Zero-point isotope shift between ¹⁰B¹²⁰Sn and ¹¹B¹²⁰Sn

The ⁴Σ⁻ state of ¹⁰B¹²⁰Sn, not rotating and with electron spin ignored, is modelled in cm⁻¹ on the whole line by

H = −3.57539 d²/dx² + V, V = 23090y² − 300y³ + 900y⁴ − 500y⁵, y = 1 − e⁻ˣ < 1.

Here x = 1.4(r − 2.186) for a bond length r in Å, and the reduced mass 9.24121 u gives the kinetic coefficient K = 3.57539. V was fitted to CCSD(T)/def2-TZVPP energies from 1.92 to 2.66 Å (rms error 2 cm⁻¹ about its unrounded minimum) and made to keep a single well outside that range; the rounded numbers define H.

For ¹¹B¹²⁰Sn (reduced mass 10.0835 u) V is the same and K = 3.27673. With E(K) the lowest eigenvalue, bound Δ = E(3.57539) − E(3.27673), and the rms spread of r in ¹⁰B¹²⁰Sn. All claims are about this model, not about experiment.

Bounds, including derived ones and any figure marked "at least", are rounded outwards (lower ones down, upper ones up). Percentages of Δ come from the printed bounds, and ⟨V⟩ is the printed upper bound less the kinetic energy.

Sturm's theorem gives V ≥ 23069(y − 3×10⁻⁵)² − 0.03, a Morse curve, so at each K used below

E(K) ≥ 0.99997√(23069K) − K/4 − 0.03.

This is 286.262 for ¹⁰B¹²⁰Sn and 274.080 for ¹¹B¹²⁰Sn. The state exp(−px − be⁻ˣ) has kinetic energy Kp/2. For ¹⁰B¹²⁰Sn, p = 79.89 and b = 80.4 give 142.818954 and ⟨V⟩ ≈ 143.704989, so E ≤ 286.523943, with energy variance 0.2649. For ¹¹B¹²⁰Sn, p = 83.49 and b = 84 give 136.787094 and ⟨V⟩ ≈ 137.541668, so E ≤ 274.328762, with energy variance 0.2090. From V ≥ 23000y², the next levels are at least 852.2 and 816.2. Temple's inequality subtracts 0.2649/565.68 and 0.2090/541.87, leaving the lower bounds 286.523474 and 274.328376.

Subtracting gives 11.93 ≤ Δ ≤ 12.45 with the Morse bound. But H is linear in K, so E(K) is concave, and the slope Δ/0.29866 lies between those of chords reaching a distance h further out on either side, to fictitious masses. Errors in E are then multiplied by 0.29866/h, while curvature costs more as h grows. With h = 0.5, the Morse formula gives E(4.07539) ≥ 305.56 and E(2.77673) ≥ 252.361, so

(305.56 − 286.523943)/0.5 ≤ Δ/0.29866 ≤ (274.328762 − 252.361)/0.5, or 11.3 ≤ Δ ≤ 13.2.

The table repeats this with three grades of bound on E, each also calculated at the fictitious masses. The last multiplies the trial state by a sextic in y (4 ms per mass), which gives [286.5238077, 286.5238078] and [274.3286511, 274.3286512] for the two real ones.

Δ from | Morse | Temple | Temple, 7 functions
subtraction | [11.93, 12.45] | [12.19471, 12.19557] | [12.1951565, 12.1951567]
h = 2 | [10.5, 15.4] | [10.6, 15.4] | [10.6, 15.4]
h = 0.5 | [11.3, 13.2] | [11.5, 13.0] | [11.5, 13.0]
h = 0.1 | [11.0, 13.3] | [11.84, 12.57] | [11.85, 12.57]
h = 0.03 | [9.2, 15.0] | [11.90, 12.51] | [11.90, 12.50]
h = 0.007 | [0, 24] | [11.90, 12.50] | [11.92, 12.48]

With the Morse bound, subtraction (4.3% of Δ) beats the best chords (16%, at h = 0.5). With Temple's, subtraction (0.0071% of Δ) beats the best chords (4.9%, at h = 0.007). With 7 functions, subtraction (1.6×10⁻⁶% of Δ) beats the best chords (4.6%, at h = 0.007). The table's best ends give 12.1951565 ≤ Δ ≤ 12.1951567 cm⁻¹. The harmonic rule √23090·(√3.57539 − √3.27673) = 12.26210 is too high by at least 0.066; less the Morse term 0.29866/4 it is 12.18744, too low by at least 0.0077.

The slope dE/dK is ⟨−d²/dx²⟩. Chords to K = 3.57539 ± 0.004, with 11 functions, put it between 39.9455 and 39.9681, so Heisenberg's inequality gives Var x ≥ 1/(4·39.9681). In the other direction, the sum rule Σₙ(Eₙ − E₀)|x₀ₙ|² = 3.57539 gives Var x ≤ 3.57539/(E₁ − E₀). From V ≥ 23000y², E₂ ≥ 1411, and Lehmann's method with 10 functions proves E₁ − E₀ ≥ 567.766. Dividing by the scale 1.4 Å⁻¹, the rms spread of r in ¹⁰B¹²⁰Sn lies in [5.649, 5.669] pm. A grid solution has 5.659 pm, with 0.65% of the sum rule beyond n = 1 (both uncertified). The harmonic value 5.6342 pm is too low by at least 0.014 pm.

Gaps and ratios use the printed bounds unless stated. Intermediate decimals and uncertified values are each rounded from full precision, but the Morse term is subtracted from the harmonic rule as printed.